Ground-state bootstrap of a double well coupled to three harmonic modes

On the whole of ℝ⁴, with ħ = 1, H = ½(p_x² + p_y² + p_z² + p_w²) + V and
  V = 0.5(x² − 2)² + 0.25(y − x²/4)² + 2(z − y)² + 0.5w² + x²w².
Bound the ground energy E₀ on both sides.

Bounds, including derived ones, are rounded outwards (lower ones down, upper ones up). Widths and growth factors come from the printed numbers, and keep two significant digits.

Expanded, V = 0.515625x⁴ + x²w² − 0.125x²y − 2x² + 2.25y² − 4yz + 2z² + 0.5w² + 2. The ground state is invariant under w → −w and x → −x. The partial derivatives of V are
  V_x = 2.0625x³ + 2xw² − 0.25xy − 4x
  V_y = −0.125x² + 4.5y − 4z
  V_z = −4y + 4z
  V_w = 2x²w + w
Stationarity, ⟨[H, O]⟩ = 0, gives
  O = xp_x: ⟨p_x²⟩ = (33⟨x⁴⟩ + 32⟨x²w²⟩ − 4⟨x²y⟩ − 64⟨x²⟩)/16
  O = yp_y: ⟨p_y²⟩ = −0.125⟨x²y⟩ + 4.5⟨y²⟩ − 4⟨yz⟩
  O = zp_z: ⟨p_z²⟩ = −4⟨yz⟩ + 4⟨z²⟩
  O = wp_w: ⟨p_w²⟩ = 2⟨x²w²⟩ + ⟨w²⟩
  O = p_y: −0.125⟨x²⟩ + 4.5⟨y⟩ − 4⟨z⟩ = 0
  O = p_z: −4⟨y⟩ + 4⟨z⟩ = 0
So E₀ = ⟨ε⟩, with ε = 1.546875x⁴ + 3x²w² − 0.3125x²y − 4x² + 4.5y² − 8yz + 4z² + w² + 2.

Every state has ⟨O†O⟩ ≥ 0, and the ground state also has ⟨O†[H, O]⟩ ≥ 0, as O cannot lower its energy. For O = ∂_x + W, with a polynomial W, these are ⟨P⟩ ≥ 0 and ⟨N⟩ ≥ 0, where
  P = xV_x + W² − W_x, N = ½V_xx − 2WV_x + 0.5|∇W|², and likewise in the other variables.

From below:
  O = ∂_x + 0.2x: P₁ = 2.0625x⁴ + 2x²w² − 0.25x²y − 3.96x² − 0.2
  O = ∂_y + 1.8y − 1.2z − 0.1x²: P₂ = 0.01x⁴ − 0.485x²y + 0.24x²z + 7.74y² − 8.32yz + 1.44z² − 1.8
  O = ∂_z − 1.2y + 1.6z − 0.1x²: P₃ = 0.01x⁴ + 0.24x²y − 0.32x²z + 1.44y² − 7.84yz + 6.56z² − 1.6
  O = ∂_w + w: P₄ = 2x²w² + 2w² − 1
  ε − 0.498P₁ − 0.482P₂ − 0.497P₃ − 0.491P₄ + 0.11V_y + 0.088V_z = 0.50996x⁴ + 1.022x²w² − 0.07351x²y + 0.04336x²z − 2.04167x² + 0.05364y² − 0.09328yz + 0.0456z² + 0.018w² + 0.143y − 0.088z + 4.2534
This equals 2.16 + 0.018w² + 1.022x²w² + vᵀGv, where the positive pivots of G's Gaussian elimination show that it is a sum of squares:
  v = (z, y, x², 1), G = [0.0456, −0.04664, 0.02168, −0.044; −0.04664, 0.05364, −0.036755, 0.0715; 0.02168, −0.036755, 0.50996, −1.020835; −0.044, 0.0715, −1.020835, 2.0934], pivots ≈ 0.046, 0.0059, 0.46, 0.049
Hence E₀ ≥ 2.16.

From above:
  O = ∂_x + 1.8x: N₅ = −7.425x⁴ − 7.2x²w² + 0.9x²y + 17.49375x² + w² − 0.125y − 0.38
  O = ∂_y + 2y − 0.1z: N₆ = 0.5x²y − 0.025x²z − 18y² + 16.9yz − 0.8z² + 4.255
  O = ∂_z − 0.1y + 2z: N₇ = −0.8y² + 16.8yz − 16z² + 4.005
  O = ∂_w + 1.7w: N₈ = −6.8x²w² + x² − 3.4w² + 1.945
  −ε − 0.209N₅ − 0.264N₆ − 0.263N₇ − 0.357N₈ − 0.053V_y − 0.051V_z = 0.00495x⁴ + 0.9324x²w² − 0.0076x²y + 0.0066x²z − 0.00656875x² + 0.4624y² − 0.88yz + 0.4192z² + 0.0048w² − 0.008375y + 0.008z − 4.79158
This equals −4.83 + 0.0048w² + 0.9324x²w² + vᵀGv:
  v = (z, y, x², 1), G = [0.4192, −0.44, 0.0033, 0.004; −0.44, 0.4624, −0.0038, −0.0041875; 0.0033, −0.0038, 0.00495, −0.003284375; 0.004, −0.0041875, −0.003284375, 0.03842], pivots ≈ 0.42, 5.7×10⁻⁴, 0.0047, 0.036
Hence E₀ ≤ 4.83.

Give weight 1 to x and w and weight 2 to y, z and each momentum. Both conditions, for all O up to a total weight, and stationarity, for products of two such O, form a semidefinite program in the moments. Its least and greatest ⟨H⟩ bound E₀, and its duals are checked exactly. The width between the bounds is relative to the zero-point energy, E₀ − min V ≈ 3.74.

constraints | free moments | lower | upper | width | seconds
⟨V⟩ with position moments only | 14 | 0 | none | — | 0.07
weight 2, without ⟨O†[H, O]⟩ ≥ 0 | 11 | 2.24 | none | — | 0.09
weight 2 (12 operators) | 11 | 2.24 | 4.29 | 0.55 | 0.2
weight 3 (28 operators) | 36 | 3.668 | 4.05 | 0.10 | 0.3
weight 4 (72 operators) | 87 | 3.74276 | 3.7530 | 0.0027 | 4
weight 5 (144 operators) | 226 | 3.7429865 | 3.74299466 | 2.2×10⁻⁶ | 46

Trial states give E₀ ≤ 4.15 (Hartree product) and E₀ ≤ 3.743007 (26 oscillator states a variable). The bootstrap's upper bound passes the first at weight 3.

With constraints left out at weight 4, each bound's distance from the opposite end of the best interval, [3.7429865, 3.74299466], grows by the factor in brackets:

restriction | lower | upper
no O above weight 2 mixes variables | 3.677 (×280) | 3.98 (×24)
no O above weight 2 mixes three variables | 3.74264 (×1.5) | 3.754 (×1.1)
⟨O†O⟩ only without momenta | 3.01 (×3100) | 3.839 (×9.6)
no O of weight 4 acts on y | 3.74214 (×3.6) | 3.841 (×9.8)
no O of weight 4 acts on w | 3.7381 (×21) | 3.86 (×12)

The same constraints bound other means. The further columns are uncertified.

mean of | certified at weight 4 | a loose optimum at weight 2, without ⟨O†[H, O]⟩ ≥ 0 | Hartree product state
y | [0.2680, 0.2711] | 0.51 | 0.27
z | [0.2680, 0.2711] | 0.51 | 0.27
x² | [1.072, 1.085] | 2.03 | 1.06
y² | [0.6483, 0.6503] | 0.83 | 0.31
z² | [0.7003, 0.7023] | 0.88 | 0.32
w² | [0.3042, 0.3057] | 0.50 | 0.28
x²y² | [0.725, 0.737] | not fixed | 0.33
z²w² | [0.21121, 0.21176] | not fixed | 0.091
y²w² | [0.19515, 0.19563] | not fixed | 0.087

O = x + 0.04xy + 0.03xz − 0.11x³ − 0.04xw² has zero mean, ⟨O[H, O]⟩ ≤ 0.2681 and ⟨O²⟩ ≥ 0.6925, so E₁ − E₀ ≤ 0.388 (diagonalization gives 0.365). The variance of y is at least 0.574, so the dipole sum rule makes its polarizability at least 4 × 0.574² ≥ 1.317. The harmonic approximation min V + ½Σω, with min V ≈ 0 and ω ≈ 0.48, 2.24, 2.83, 2.92, gives 4.235, which is provably too high.